Random springs in a harmonic two-leg ladder: the zero-point energy

Atoms of mass 1 on the infinite two-leg ladder have one displacement x each. A site has 2 leg bonds and 1 rung bond. A bond costs ½K(x_i − x_j)², with K = 1 (leg) and 2 (rung). Independently, with probability 1/4, each rung bond has its stiffness multiplied by 4.
Bound the quantum ground-state energy per atom, e, with ħ = 1.

Bounds and ranges, including those in percent, are rounded outwards (lower ends down, upper ends up). Gaps and other percentages come from the printed bounds.

Let ξ = 1 or 4 be the factor on a rung bond's stiffness, so that ξ_k = ⟨ξᵏ⟩ = 7/4, 19/4, 67/4, 259/4. With D the force-constant matrix in mass-weighted coordinates, e = ½ tr √D per atom. This is 0.926281 to 0.926330 if every ξ = 1, and 1.378099 to 1.378175 if every ξ = 4. It is jointly concave in the ξ's and, as a trace norm, jointly convex in their square roots. By Jensen's inequality, the uniform crystal with ξ = 7/4 gives e ≤ 1.06599, and that with ξ = 25/16 = ⟨√ξ⟩² gives e ≥ 1.03366. Raising one ξ lowers D^(−1/2), and with it the slope of e in any other, so e is also concave in the probability. Two pure domains thus give e ≥ 3/4 × 0.926281 + 1/4 × 1.378099 ≥ 1.03923.

At most μ₀ = 1 mode per atom can have ω > 0. The moments μ_k = tr Dᵏ per atom are sums over closed walks on the springs. Staying on one has the weight K(1/m_i + 1/m_j), and stepping to another at the same atom ±K/m. Using one rung bond j times brings a factor ξ_j:
μ₁ = 2 + 2ξ₁ = 11/2
μ₂ = 6 + 8ξ₁ + 8ξ₂ = 58
μ₃ = 20 + 36ξ₁ + 48ξ₂ + 32ξ₃ = 847
μ₄ = 70 + 160ξ₁ + 256ξ₂ + 32ξ₁² + 256ξ₃ + 128ξ₄ = 14240

Now 2e sums ω over the modes, and μ_k sums ω²ᵏ. By Hölder's inequality, e ≤ ½√(μ₀μ₁) ≤ 1.1727 and e ≥ ½√(μ₁³/μ₂) ≥ 0.8468. Polynomials that are nonnegative for ω ≥ 0 and have no odd power beyond ω, summed over the modes, do better:
(ω − 1.5)²(ω − 4)²(ω² + 11ω + 36.25) = ω⁶ − 42.5ω⁴ + 841.5625ω² − 1996.5ω + 1305 ≥ 0, so 3993e ≤ 1305μ₀ + 841.5625μ₁ − 42.5μ₂ + μ₃, or e ≤ 1.0808.
ω(ω − 2)²(ω − 4)²(11ω³ + 132ω² + 556ω + 864) = 11ω⁸ − 456ω⁶ + 6576ω⁴ − 47360ω² + 55296ω ≥ 0, so 110592e ≥ 47360μ₁ − 6576μ₂ + 456μ₃ − 11μ₄, or e ≥ 0.9825.

Such polynomials with n double roots need the moments up to μ_2n, and the best roots are Gauss nodes. The moments are exact, from an expansion in the fluctuations of ξ with the listed number of terms.
n | μ_2n/μ_(2n−1) | terms | e ≥ | e ≤ | gap/upper bound | seconds from n − 1 to n
2 | 16.8 | 18 | 0.994 | 1.079 | 7.9% | 0.002
3 | 18.1 | 42 | 1.017 | 1.055 | 3.6% | 0.002
4 | 18.3 | 86 | 1.0242 | 1.0493 | 2.4% | 0.002
5 | 18.4 | 166 | 1.0306 | 1.0452 | 1.4% | 0.003
6 | 18.4 | 308 | 1.0324 | 1.0436 | 1.1% | 0.004
8 | 18.5 | 978 | 1.0356 | 1.0417 | 0.59% | 0.005
10 | 18.6 | 2912 | 1.0370 | 1.0410 | 0.38% | 0.01
12 | 18.7 | 8332 | 1.03782 | 1.04055 | 0.26% | 0.04
14 | 18.8 | 23216 | 1.03824 | 1.04030 | 0.20% | 0.1
16 | 18.8 | 63522 | 1.03853 | 1.04012 | 0.15% | 0.4
The moments haven't caught up with the lower bound from uniform crystals, and 1.03923 ≤ e ≤ 1.04012.

The random mixture lies at most 0.086% above two pure domains. At other probabilities, with n = 15 or the domains for the lower bound:
probability | μ₁ | μ₂ | e ≥ | e ≤ | excess over domains
0.1 | 4.6 | 36.4 | 0.97146 (domains) | 0.97225 | at most 0.082%
0.5 | 7 | 94 | 1.15219 (domains) | 1.15326 | at most 0.093%
0.75 | 8.5 | 130 | 1.26514 (domains) | 1.26613 | at most 0.078%
0.9 | 9.4 | 151.6 | 1.33291 (domains) | 1.33372 | at most 0.061%